Testing a bound from the variance for a linear rotor in an axial field

(a) A linear rotor has H = L² + V with V = 9 cos²θ − (1/2) cos³θ, in units of its rotational constant. E₀ is its lowest energy with L_z = 1. Writing ψ = f(θ) sin θ e^(iϕ) turns H into −∇² + V on f, where ∇²f = f″ + 3f′ cot θ, with weight sin³θ, and V gains the constant 2. With c = cos θ ∈ [−1, 1] and the constant 2 included, V = −c³/2 + 9c² + 2. The state f = 1 − 2c has mean energy η and variance σ². Let C = η − σ. Prove or refute the claim E₀ ≥ C.
(b) As in (a), with V = 9 cos²θ − 4 cos³θ (which becomes −4c³ + 9c² + 2).

Bounds are rounded outwards (lower ones down, upper ones up), energy variances are rounded up, and in the proof C is rounded towards E₀. Gaps and percentages come from the rounded numbers as printed.

(a) For f = 1 − 2c, (H − 7)f = c⁴ − 37c³/2 + 9c² + 2c − 5. Averaging over the normalized measure, ⟨cⁿ⁺²⟩/⟨cⁿ⟩ = (n + 1)/(n + 5) and odd moments vanish, so ⟨c²⟩ = 1/5, ⟨c⁴⟩ = 3/35, ⟨c⁶⟩ = 1/21 and ⟨c⁸⟩ = 1/33. Then
  ‖f‖² = ⟨4c² − 4c + 1⟩ = 4/5 + 1 = 9/5
  (f, (H − 7)f) = ⟨−2c⁵ + 38c⁴ − 73c³/2 + 5c² + 12c − 5⟩ = 114/35 + 1 − 5 = −26/35
  ‖(H − 7)f‖² = ⟨c⁸ − 37c⁷ + 1441c⁶/4 − 329c⁵ − 3c⁴ + 221c³ − 86c² − 20c + 25⟩ = 1/33 + 1441/84 − 9/35 − 86/5 + 25 = 38081/1540
so η = 7 + (−26/35)/(9/5) = 415/63 and σ² = (38081/1540)/(9/5) − (26/63)² < 13.6. Exactly, σ² = 2369359/174636, so C = 415/63 − √(2369359/174636) < 2.904. Some point of the spectrum lies within σ of η, but it need not be the lowest.

For real W(θ), integrating ‖f′ + Wf‖² by parts gives H = A†A + U, with A = d/dθ + W and U = V + div W − W², where div W = W′ + 3W cot θ. As A†A ≥ 0, E₀ ≥ inf U, and a number lies under U if the difference can be written with no negative term. With W = ac sin θ, U = a²c⁴ − c³/2 + (−a² + 5a + 9)c² + 2 − a, and inf U is largest near a = −1.44. For W = −(3c/2) sin θ,
  div W = 3/2 − 15c²/2 and W² = 9c²/4 − 9c⁴/4
  U = 9c⁴/4 − c³/2 − 3c²/4 + 7/2
  U − 217/64 = 9c⁴/4 − c³/2 − 3c²/4 + 7/64 = (c − 1/2)²[(9/4)(c + 7/18)² + 7/72] ≥ 0
so E₀ ≥ 217/64 > 3.390. That exceeds C, so the claim is true here.

Upper bound. The mean energy of any trial state is at least E₀. Take f = 1 + c/3, so that f′ = −(1/3) sin θ. Averaging over the normalized measure, ⟨cⁿ⁺²⟩/⟨cⁿ⟩ = (n + 1)/(n + 5) and odd moments vanish, so ⟨c²⟩ = 1/5 and ⟨c⁴⟩ = 3/35. Then
  norm = ⟨c²/9 + 2c/3 + 1⟩ = 1/45 + 1 = 46/45
  kinetic = ⟨−c²/9 + 1/9⟩ = −1/45 + 1/9 = 4/45
  potential = ⟨−c⁵/18 + 2c⁴/3 + 11c³/2 + 83c²/9 + 4c/3 + 2⟩ = 2/35 + 83/45 + 2 = 1229/315
and E₀ ≤ (4/45 + 1229/315)/(46/45) = 1257/322 < 3.904.

A more flexible state does better. Take f = 1 − 3c²/5, so that f′ = (6c/5) sin θ. With ⟨c⁶⟩ = 1/21 as well,
  norm = ⟨9c⁴/25 − 6c²/5 + 1⟩ = 27/875 − 6/25 + 1 = 692/875
  kinetic = ⟨−36c⁴/25 + 36c²/25⟩ = −108/875 + 36/125 = 144/875
  potential = ⟨−9c⁷/50 + 81c⁶/25 + 3c⁵/5 − 252c⁴/25 − c³/2 + 33c²/5 + 2⟩ = 27/175 − 108/125 + 33/25 + 2 = 2284/875
and E₀ ≤ (144/875 + 2284/875)/(692/875) = 607/173 < 3.509.

So 3.390 ≤ E₀ ≤ 3.509, a gap of 3.4% of the height above the bottom of the well. Numerically (uncertified) E₀ ≈ 3.5040. On the same scale the lower bound misses it by 3.3%, and the upper bounds 3.904 and 3.509 by 11% and 0.14%. C ≈ 2.9039 lies below the numerical E₀ by 17% of that scale. The next level in this sector is near 9.55, against η ≈ 6.59.

(b) For f = 1 − 2c, (H − 7)f = 8c⁴ − 22c³ + 9c² + 2c − 5. Averaging over the normalized measure, ⟨cⁿ⁺²⟩/⟨cⁿ⟩ = (n + 1)/(n + 5) and odd moments vanish, so ⟨c²⟩ = 1/5, ⟨c⁴⟩ = 3/35, ⟨c⁶⟩ = 1/21 and ⟨c⁸⟩ = 1/33. Then
  ‖f‖² = ⟨4c² − 4c + 1⟩ = 4/5 + 1 = 9/5
  (f, (H − 7)f) = ⟨−16c⁵ + 52c⁴ − 40c³ + 5c² + 12c − 5⟩ = 156/35 + 1 − 5 = 16/35
  ‖(H − 7)f‖² = ⟨64c⁸ − 352c⁷ + 628c⁶ − 364c⁵ − 87c⁴ + 256c³ − 86c² − 20c + 25⟩ = 64/33 + 628/21 − 261/35 − 86/5 + 25 = 12392/385
so η = 7 + (16/35)/(9/5) = 457/63 and σ² = (12392/385)/(9/5) − (16/63)² < 17.9. Exactly, σ² = 777880/43659, so C = 457/63 − √(777880/43659) < 3.033.

With W = (bc² + ac) sin θ, U = b²c⁶ + 2abc⁵ + (a² − b²)c⁴ + (−2ab + 6b − 4)c³ + (−a² + 5a + 9)c² − 2bc + 2 − a, and inf U is largest near a = −1.21 and b = 0.249. For W = (3c²/8 − 5c/4) sin θ,
  div W = 9c³/4 − 25c²/4 − 3c/4 + 5/4 and W² = −9c⁶/64 + 15c⁵/16 − 91c⁴/64 − 15c³/16 + 25c²/16
  U = 9c⁶/64 − 15c⁵/16 + 91c⁴/64 − 13c³/16 + 19c²/16 − 3c/4 + 13/4
  U − 31/10 = (15/16)(c − 2/5)² + c²(1 − c)[(25/48)(c − 3/5)² + c²(53/192 − 9c/64)] + c²/16 ≥ 0
so E₀ ≥ 31/10 = 3.1. That exceeds C, so the claim is true here.

Upper bound. Take f = 1 + c/2, so that f′ = −(1/2) sin θ. Averaging over the normalized measure, ⟨cⁿ⁺²⟩/⟨cⁿ⟩ = (n + 1)/(n + 5) and odd moments vanish, so ⟨c²⟩ = 1/5 and ⟨c⁴⟩ = 3/35. Then
  norm = ⟨c²/4 + c + 1⟩ = 1/20 + 1 = 21/20
  kinetic = ⟨−c²/4 + 1/4⟩ = −1/20 + 1/4 = 1/5
  potential = ⟨−c⁵ − 7c⁴/4 + 5c³ + 19c²/2 + 2c + 2⟩ = −3/20 + 19/10 + 2 = 15/4
and E₀ ≤ (1/5 + 15/4)/(21/20) = 79/21 < 3.762.

A more flexible state does better. Take f = 1 + c/5 − 3c²/5, so that f′ = (6c/5 − 1/5) sin θ. With ⟨c⁶⟩ = 1/21 as well,
  norm = ⟨9c⁴/25 − 6c³/25 − 29c²/25 + 2c/5 + 1⟩ = 27/875 − 29/125 + 1 = 699/875
  kinetic = ⟨−36c⁴/25 + 12c³/25 + 7c²/5 − 12c/25 + 1/25⟩ = −108/875 + 7/25 + 1/25 = 172/875
  potential = ⟨−36c⁷/25 + 21c⁶/5 + 62c⁵/25 − 283c⁴/25 − 22c³/25 + 167c²/25 + 4c/5 + 2⟩ = 1/5 − 849/875 + 167/125 + 2 = 449/175
and E₀ ≤ (172/875 + 449/175)/(699/875) = 2417/699 < 3.458.

So 3.100 ≤ E₀ ≤ 3.458, a gap of 10% of the height above the bottom of the well. Numerically (uncertified) E₀ ≈ 3.4528. On the same scale the lower bound misses it by 10%, and the upper bounds 3.762 and 3.458 by 9.0% and 0.15%. C ≈ 3.0329 lies below the numerical E₀ by 12% of that scale. The next level in this sector is near 9.41, against η ≈ 7.25.